Free energy of the Ising model with couplings of both signs on the close-packed triangular bilayer with two types of bond

The infinite close-packed triangular bilayer has sites A and B in each cell (x,y). With a bare letter meaning cell 0, the bonds of type 1 are the translates of A–A(1,0), A–A(0,1), A–A(1,−1), A–B, A–B(−1,0), B–B(1,0), B–B(0,1) and B–B(1,−1); those of type 2 are the translates of A–B(0,−1). Each site has a spin + or −, and δᵢⱼ is 1 for equal spins and 0 otherwise. The Boltzmann weight has a factor (7/8)^δᵢⱼ for each bond of type 1 and (3/2)^δᵢⱼ for each bond of type 2. Up to a shift of the energy's zero, that is H = −ΣJσᵢσⱼ with βJ₁ = −0.067 and βJ₂ = 0.203. Z sums these weights on a box of N sites with free boundaries. Bound p = lim (ln Z)/N, which is −βf per site.

Bounds are rounded outwards (lower ones down, upper ones up). Gaps and percentages come from the printed numbers.

The best product state found is uniform. By Gibbs–Bogoliubov, p is at least any state's entropy plus its mean log weight, here ln 2 + 2 ln(7/8) + (1/4) ln(3/2), so p ≥ 0.5274.

Order the sites by y, then x, then letter, and write the weight as a product of one factor W per site, which depends on that site and on a few earlier ones, its shield. Summing over the last site turns its W into a number R(shield), and so on backwards, so each site multiplies Z by between min R and max R. Moving a positive factor from some sites in one W to their translates in another leaves p unchanged, and can make R more even. Each site is numbered 0, and its shield 1, 2, … is the first k of its list, but always includes those before the semicolon, with which it interacts.
A: B(−1,0), A(−1,0), A(1,−1), B(0,−1), A(0,−1); B(1,−1), A(2,−1), B(2,−1), B(−2,0), A(3,−1), A(−2,0), B(3,−1)
B: A, B(−1,0), B(1,−1), B(0,−1); B(2,−1), A(2,−1), A(1,−1), A(−1,0), B(−2,0), A(3,−1), B(3,−1), A(−2,0)
Shield states are listed up to reversing all spins.

With nothing moved, only the sites that interact with site 0 matter.
A: W = (7/8)^(δ₀₁ + δ₀₂ + δ₀₃ + δ₀₅) · (3/2)^δ₀₄, so R(+++++) = 0.879 + 1 = 1.879, R(++++−) = R(++−++) = R(+−+++) = R(+−−−−) = 1.005 + 0.875 = 1.880, R(+++−+) = 0.586 + 1.500 = 2.086, R(+++−−) = R(++−−+) = R(+−+−+) = R(+−−+−) = 0.6699 + 1.3125 ≈ 1.982, and otherwise R = 1.914.
B: W = (7/8)^(δ₀₁ + δ₀₂ + δ₀₃ + δ₀₄), so R(++++) = 0.586 + 1 = 1.586, R(++−−) = R(+−+−) = R(+−−+) = 2×0.7656 ≈ 1.531, and otherwise R = 1.545.
Hence, rounding outwards, 1.879 × 1.531 ≤ e^(2p) ≤ 2.087 × 1.587, and 0.528 ≤ p ≤ 0.599.

At k = 4, move factors from 3,4 of A to 0,1 of A; 1,4 of A to 0,3 of B; 4,5 of A to 0,1 of B; 1,2 of B to 0,1 of A; 3,4 of B to 0,2 of B and 2,4 of A to 1,3 of B.
A: W = (7/8)^(δ₀₁ + δ₀₂ + δ₀₃ + δ₀₅) · (3/2)^δ₀₄ · (35/36)^(δ₀₁ − δ₃₄ − δ₄₅) · (32/31)^δ₁₄ · (80/79)^δ₀₁ · (46/45)^δ₂₄, so R(+++++) = 0.9664 + 1.1164 ≈ 2.083, R(++++−) = R(++−++) = 2.023, R(+++−+) = 2.077, R(+++−−) = R(++−−+) = 2.028, R(++−+−) = 2.001, R(++−−−) = 2.012, R(+−+++) = 2.036, R(+−++−) = R(+−−++) = 2.013, R(+−+−+) = 2.016, R(+−+−−) = R(+−−−+) = 0.7925 + 1.2075 = 2.000, R(+−−+−) = 2.025, R(+−−−−) = 2.018.
B: W = (7/8)^(δ₀₁ + δ₀₂ + δ₀₃ + δ₀₄) · (31/32)^δ₀₃ · (35/36)^δ₀₁ · (79/80)^δ₁₂ · (106/105)^(δ₀₂ − δ₃₄) · (45/46)^δ₁₃, so R(++++) = 1.490, R(+++−) = 1.461, R(++−+) = 1.486, R(++−−) = 0.735 + 0.726 = 1.461, R(+−++) = 1.467, R(+−+−) = 1.462, R(+−−+) = 0.744 + 0.749 = 1.493, R(+−−−) = 1.492.
Hence, rounding outwards, 2.000 × 1.460 ≤ e^(2p) ≤ 2.083 × 1.494, and 0.535 ≤ p ≤ 0.568.

Next, arbitrary moved factors are optimized for each side separately, the lower one by a local search. The upper bound is then the Markov entropy decomposition, which replaces the entropy per site by that of a site given its shield. Gaps are relative to Δ = p − 0.5275, the gain over uniformly random states, which is 0.0200 at the midpoint of the best bounds.
k | shield states | p ≥ | p ≤ | gap/Δ | time
4 | 24 | 0.540 | 0.555 | 75% | 0.1 s
5 | 32 | 0.541 | 0.553 | 60% | 0.1 s
6 | 64 | 0.5437 | 0.5515 | 39% | 0.1 s
7 | 128 | 0.5469 | 0.5482 | 6.5% | 0.1 s
8 | 256 | 0.54706 | 0.54800 | 4.7% | 0.2 s
9 | 512 | 0.54723 | 0.54783 | 3.0% | 0.4 s
10 | 1,024 | 0.54728 | 0.54777 | 2.5% | 0.9 s
11 | 2,048 | 0.547490 | 0.547568 | 0.39% | 3 s
12 | 4,096 | 0.547495 | 0.547563 | 0.34% | 18 s

Adding A(2,−1) for A and A(1,−1) for B at k = 7 divides the gap by 6.0, while adding B(3,−1) for A and A(−2,0) for B at k = 12 removes 13% of it. The Bethe approximation, 0.54656, lies 4.7% of Δ below the best lower bound. At k = 9, the upper bound is 0.599 with nothing moved, no better with one-site factors, 0.54791 with pairs, no better with triples and 0.54783 with four-site factors, as with all factors.

The local distribution that attains the k = 12 upper bound has, uncertified, ⟨δᵢⱼ⟩ = 0.465 on type 1 and ⟨δᵢⱼ⟩ = 0.609 on type 2, against 0.500 and 0.500 in the product state. With the weight (3/2)^(δᵢⱼ) changed to w^(δᵢⱼ), the bounds on p are these.
w | product state ≥ | k = 9 ≥ | k = 9 ≤
8/7 | 0.459 | 0.46899 | 0.46956
5/4 | 0.481 | 0.49375 | 0.49433
4/3 | 0.498 | 0.51221 | 0.51280
3/2 | 0.527 | 0.54723 | 0.54783
5/3 | 0.553 | 0.57998 | 0.58059
2 | 0.599 | 0.63973 | 0.64035
3 | 0.700 | 0.78546 | 0.78614